Bazley's bounds for two particles on a sphere, with inverse-quartic repulsion

Two spin-½ fermions on the surface of a sphere in ℝ³ have H = −½(∇₁² + ∇₂²) + V, with V = 8/r⁴ along the chord r, for unit radius. E is the lowest level of symmetry ¹S, whose states are functions of r alone.

Bounds are rounded outwards (lower ones down, upper ones up). Gaps come from the printed numbers.

Write the state as f(r) times the free state with orbital momenta 0 and 0. On f, H = K + V, and means ⟨…⟩ have the weight r on [0, 2]. Here Krᵏ = ¼k(k + 2) rᵏ − k² rᵏ⁻², so Kr² = −4 + 2r². ⟨Krᵏ⟩ = 0 gives ⟨r²⟩ = 2, ⟨r⁴⟩ = 16/3, ⟨r⁶⟩ = 16 and ⟨r⁸⟩ = 256/5.

K has eigenfunctions f₀ = 1 and f₁ = 1 − (1/2)r², at 0 and 2, and ⟨f₁²⟩ = ⟨1 − r² + (1/4)r⁴⟩ = 1 − 2 + 4/3 = 1/3. If P projects on the first n, Schwarz's inequality gives Bazley's V ≥ P(PV⁻¹P)⁻¹P. K plus this smaller operator is an n × n matrix with all other levels untouched, so its levels are lower bounds. V⁻¹ = r⁴/8 needs
⟨f₀|r⁴|f₀⟩ = ⟨r⁴⟩ = 16/3
⟨f₀|r⁴|f₁⟩ = ⟨r⁴ − (1/2)r⁶⟩ = 16/3 − 8 = −8/3
⟨f₁|r⁴|f₁⟩ = ⟨r⁴ − r⁶ + (1/4)r⁸⟩ = 16/3 − 16 + 64/5 = 32/15.
Normalized, V⁻¹ ≈ [[0.6667, −0.5774], [−0.5774, 0.8000]], which is inverted before rounding.
n = 1 gives the level 8/(16/3) ≈ 1.500 < 2, so E ≥ 1.500.
For n = 2, inverting and adding K gives [[4.000, 2.887], [2.887, 5.333]], with lowest eigenvalue 4.6665 − √(0.6665² + 2.887²) ≈ 1.704 < 6, so E ≥ 1.703.

Against the weight's r, ⟨r⁻⁴⟩ diverges, so first-order theory gives no upper bound. Here are the bounds on E, with gaps relative to V's shift of this level, about 1.73.
n | lower | below the final upper bound
1 | 1.500 | 14%
2 | 1.703 | 1.8%
4 | 1.7278 | 0.36%
8 | 1.733945 | 0.0015%
16 | 1.73397008 | 6.6×10⁻⁶%
32 | 1.7339701901 | 2.3×10⁻⁷%
Inner projections and Rayleigh–Ritz on 16 powers of r, odd ones included and the trial ones starting at r² (0.16 s), give 1.733970179 ≤ E ≤ 1.733970194. Altogether 1.7339701901 ≤ E ≤ 1.733970194.